Borromean windows of AABB and its parts, in Gaussian wells

Particles move in the three-dimensional continuum at zero total momentum, with H = Σkᵢpᵢ² + gΣxᵢⱼ v(rᵢⱼ), p = −i∇ and v(r) = −exp(−r²). Here k = ħ²/2m is 1/10 for A and 1 for B, and x is 0.15 for AA, 1 for AB and 1.5 for BB. Like particles are bosons. For AAB, ABB and AABB, numbered as written, bound the critical g above which H has negative spectrum. Which can be bound while none of their parts is?

Bounds are rounded outwards (lower ones down, upper ones up), which can only narrow a proved window. The table's ratios come from the printed bounds, and are also rounded outwards.

Counting nodes at zero energy shows that p² + gv first binds at g₀ ∈ [2.684, 2.6841]. So a pair binds at g₀(kᵢ + kⱼ)/x, which is in [3.578, 3.579] for AA, [2.952, 2.953] for AB and [3.578, 3.579] for BB.
If the kinetic energy T is at least Σaᵢⱼpᵢⱼ², with each pᵢⱼ conjugate to rᵢⱼ, then H ≥ 0 for g ≤ g₀ min(a/x). The naive shares (kᵢ + kⱼ)/(number of bodies − 1) drop each pair's overall motion, and Hall and Post's (kᵢ + kⱼ)(mᵢ + mⱼ)/Σm do not. Better still, take a simplex with squared edges Dᵢⱼ, put (Dⱼₗ − Dᵢₗ)/2Dᵢⱼ of each spectator's pₗ into pᵢⱼ, match T whenever pᵢ = −pⱼ and the rest vanish, and tune D until a is nearly proportional to x. Shares and their equations are exact rationals, used unrounded, and decimals of a/x are rounded down. In the other direction, a trial state has negative energy above g = ⟨T⟩/⟨−Σxv⟩.

AAB. For AA and AB, the naive a/x = (2/3, 11/20) gives 1.476, and Hall and Post's (1.269, 0.5761) gives 1.546. Edges D₁₂ = 11 and D₁₃ = 21 give p₁₂ = (p₁ − p₂)/2 and p₁₃ = (p₁ − p₃)/2 + (5/21)p₂. Matching needs
a₁₂ + 0.1372 a₁₃ ≈ 0.2
(1/4) a₁₂ + 1.5448 a₁₃ ≈ 1.1
so T ≈ 0.1046 p₁₂² + 0.6951 (p₁₃² + p₂₃²). Now a/x ≥ (0.6975, 0.6951), and nothing binds up to 1.865. A Gaussian with ⟨r²⟩ ≈ (1.83, 3.21) has ⟨T⟩ ≤ 1.105 and ⟨Σxv⟩ ≤ −0.4050, so its energy is negative from g = 2.729.

ABB. For AB and BB, the naive a/x = (11/20, 2/3) gives 1.476, and Hall and Post's (1.008, 2/9) gives only 0.596. Edges D₁₂ = 45 and D₂₃ = 67 give p₁₂ = (p₁ − p₂)/2 + (11/45)p₃ and p₂₃ = (p₂ − p₃)/2. Matching needs
1.0653 a₁₂ + (1/4) a₂₃ ≈ 1.1
1.1084 a₁₂ + a₂₃ ≈ 2
so T ≈ 0.7612 (p₁₂² + p₁₃²) + 1.156 p₂₃². Now a/x ≥ (0.7612, 0.7708), and nothing binds up to 2.043. A Gaussian with ⟨r²⟩ ≈ (2.66, 3.85) has ⟨T⟩ ≤ 1.965 and ⟨Σxv⟩ ≤ −0.6558, so its energy is negative from g = 2.997.

AABB. For AA, AB and BB, the naive a/x = (4/9, 11/30, 4/9) gives 0.984, and Hall and Post's (40/33, 11/20, 4/33) gives only 0.325. Edges D₁₂ = 43, D₁₃ = 91 and D₃₄ = 136 give p₁₂ = (p₁ − p₂)/2, p₁₃ = (p₁ − p₃)/2 + (24/91)p₂ + (45/182)p₄ and p₃₄ = (p₃ − p₄)/2. Matching needs
a₁₂ + 0.2233 a₁₃ ≈ 0.2
(1/4) a₁₂ + 1.6474 a₁₃ + (1/4) a₃₄ ≈ 1.1
2.2335 a₁₃ + a₃₄ ≈ 2
so T ≈ 0.08115 p₁₂² + 0.5323 (p₁₃² + p₁₄² + p₂₃² + p₂₄²) + 0.8111 p₃₄². Now a/x ≥ (0.5409, 0.5323, 0.5407), and nothing binds up to 1.428. A Gaussian with ⟨r²⟩ ≈ (1.51, 2.91, 4.21) has ⟨T⟩ ≤ 2.205 and ⟨Σxv⟩ ≤ −1.048, so its energy is negative from g = 2.105.

Sums of correlated Gaussians (their number and time in brackets) give upper bounds. The last column is the critical g relative to the g at which one of the cluster's pairs first binds, so it is at most 1.
cluster | critical g ≥ | ≤, small basis | ≤, large basis | ratio
AAB | 1.865 | 2.231 (8, 0.2 s) | 2.225 (32, 1 s) | [0.631, 0.754]
ABB | 2.043 | 2.458 (8, 0.2 s) | 2.448 (32, 0.8 s) | [0.691, 0.830]
AABB | 1.428 | 1.809 (10, 0.4 s) | 1.805 (48, 6.2 s) | [0.483, 0.612]
AAB is bound with no bound part for 2.225 < g ≤ 2.952. ABB is bound with no bound part for 2.448 < g ≤ 2.952. AABB is bound with no bound part for 1.805 < g ≤ 1.865.